The monomer–dimer gas on a three-dimensional net with coordination 2 and 6

The infinite net has sites A, B and C in each cell (r₁,r₂,r₃). The bonds are A–A(0,1,0), A–A(0,0,1), A–B, A–C(−1,0,0), B–C, C–C(0,1,0), C–C(0,0,1) and their translates, where a bare letter means cell 0. Dimers cover bonds, no two sharing a site, with activity z = 1. Bound the pressure p = lim (ln Z)/N per site.

Bounds are rounded outwards (lower ones down, upper ones up). Gaps and percentages come from the printed numbers.

By Heilmann–Lieb the matching polynomial's roots are real, with squares x ≤ 4(6 − 1) = 20. So p is the mean of g(x) = ½ ln(1 + x), whose derivatives alternate in sign. By Godsil, ⟨xᵏ⟩ counts closed walks of length 2k on the tree of self-avoiding paths.

From A or C, the paths of 1, 2, … steps number 6, 26, 110, 454, 1882, and the closed walks of 2, 4, … steps 6, 6² + 5×5 + 1 = 62, 6³ + 2×6×26 + 5×5² + 1² + 110 = 764, then 10282 and 145872.
From B, the paths of 1, 2, … steps number 2, 10, 50, 210, 858, and the closed walks of 2, 4, … steps 2, 2² + 2×5 = 14, 2³ + 2×2×10 + 2×5² + 50 = 148, then 1846 and 25060.
With four rings of 4 bonds per cell, the mean first departs from that on the tree of all non-reversing paths at k = 4: 22442/3 − 8×4/3 = 7470.

For k = 0, 1, …, the moments mₖ = ⟨xᵏ⟩ begin 1, 14/3, 46, 1676/3, 7470, 316804/3, 1548172, 23286424. The means of (20 − x)xᵏ begin 46/3, 142/3, 1084/3, 11110/3, 131396/3, 1691564/3.

A Gauss, Radau or Lobatto rule replaces the spectrum by a few weighted nodes with the same moments up to order K, fixing none, one or both ends of x's range as nodes. The others are the roots of a polynomial that is orthogonal under the weight which vanishes at those ends. The rule integrates a Hermite interpolant of g, whose remainder has one sign, so rules with a node at 0 give lower bounds and the others upper bounds.
K = 1: Lobatto gives (23/30) g(0) + (7/30) g(20), so p ≥ 0.355.
   Gauss gives g(14/3), so p ≤ 0.868.
K = 2: Radau gives (109/207) g(0) + (98/207) g(69/7), so p ≥ 0.564.
   Radau gives 0.9066 g(71/23) + (109/1167) g(20) ≈ 0.6382 + 0.1422, so p ≤ 0.781.
K = 3: Lobatto gives (495/1084) g(0) + 0.5014 g(542/71) + (221/5268) g(20) ≈ 0 + 0.540 + 0.064, so p ≥ 0.604.
   Gauss, from the roots of 109x² − 1548x + 2210, gives 0.7217 g(1.610) + 0.2783 g(12.59) ≈ 0.3462 + 0.3631, so p ≤ 0.710.
K = 4: Radau, from the roots of 1105x² − 20613x + 70901, gives 0.36018 g(0) + 0.45605 g(4.549) + 0.18377 g(14.105) ≈ 0 + 0.391 + 0.249, so p ≥ 0.640.
   Radau, from the roots of 2475x² − 29761x + 33547, gives 0.6609 g(1.259) + 0.31927 g(10.766) + 0.019873 g(20) ≈ 0.2693 + 0.3935 + 0.0303, so p ≤ 0.694.
K = 5: Lobatto, from the roots of 100641x² − 1653748x + 4750291, gives 0.3255 g(0) + 0.4422 g(3.710) + 0.2226 g(12.72) + 0.009724 g(20) ≈ 0 + 0.3426 + 0.2915 + 0.0148, so p ≥ 0.648.
   Gauss, from the roots of 76611x³ − 1772458x² + 9791619x − 6961166, gives 0.559874 g(0.83162) + 0.311042 g(7.2651) + 0.129084 g(15.039) ≈ 0.1694 + 0.3285 + 0.1791, so p ≤ 0.677.

Gaps are relative to the last row's midpoint, p ≈ 0.665, and some odd K are skipped.
K | p ≥ | p ≤ | gap/p
6 | 0.658 | 0.673 | 2.3%
7 | 0.6603 | 0.6687 | 1.3%
8 | 0.6629 | 0.6676 | 0.71%
10 | 0.6644 | 0.6659 | 0.23%
12 | 0.66489 | 0.66538 | 0.074%
These rules and 12 exact moments took 2 s. The Mayer series begins 7/3 − 23/2 + 838/9 − 3735/4 ≈ −849.8, with growing terms. At K = 8, knowing only x ≤ 40 gives p ≤ 0.6682, and having no ceiling p ≤ 0.6687, which multiply the gap by 1.1 and 1.2.

The covered share of the sites is ρ = ⟨zx/(1 + zx)⟩. Its derivatives in x alternate too, and the rules without the top node are Padé approximants. These are the first few.
ρ ≤ 14z/(3 + 14z) ≤ 0.8236
ρ ≥ 98z/(21 + 207z) ≥ 0.4298
ρ ≤ (1526z + 6630z²)/(327 + 4644z + 6630z²) ≤ 0.7031
ρ ≥ (15470z + 136092z²)/(3315 + 61839z + 212703z²) ≥ 0.5454
ρ ≤ (1072554z + 14242094z² + 20883498z³)/(229833 + 5317374z + 29374857z² + 20883498z³) ≤ 0.6487
K = 12 gives 0.6113 ≤ ρ ≤ 0.6144. The Bethe approximation, which ignores rings, gives p ≈ 0.66486, and that lies 0.0045% of p below the lower bound.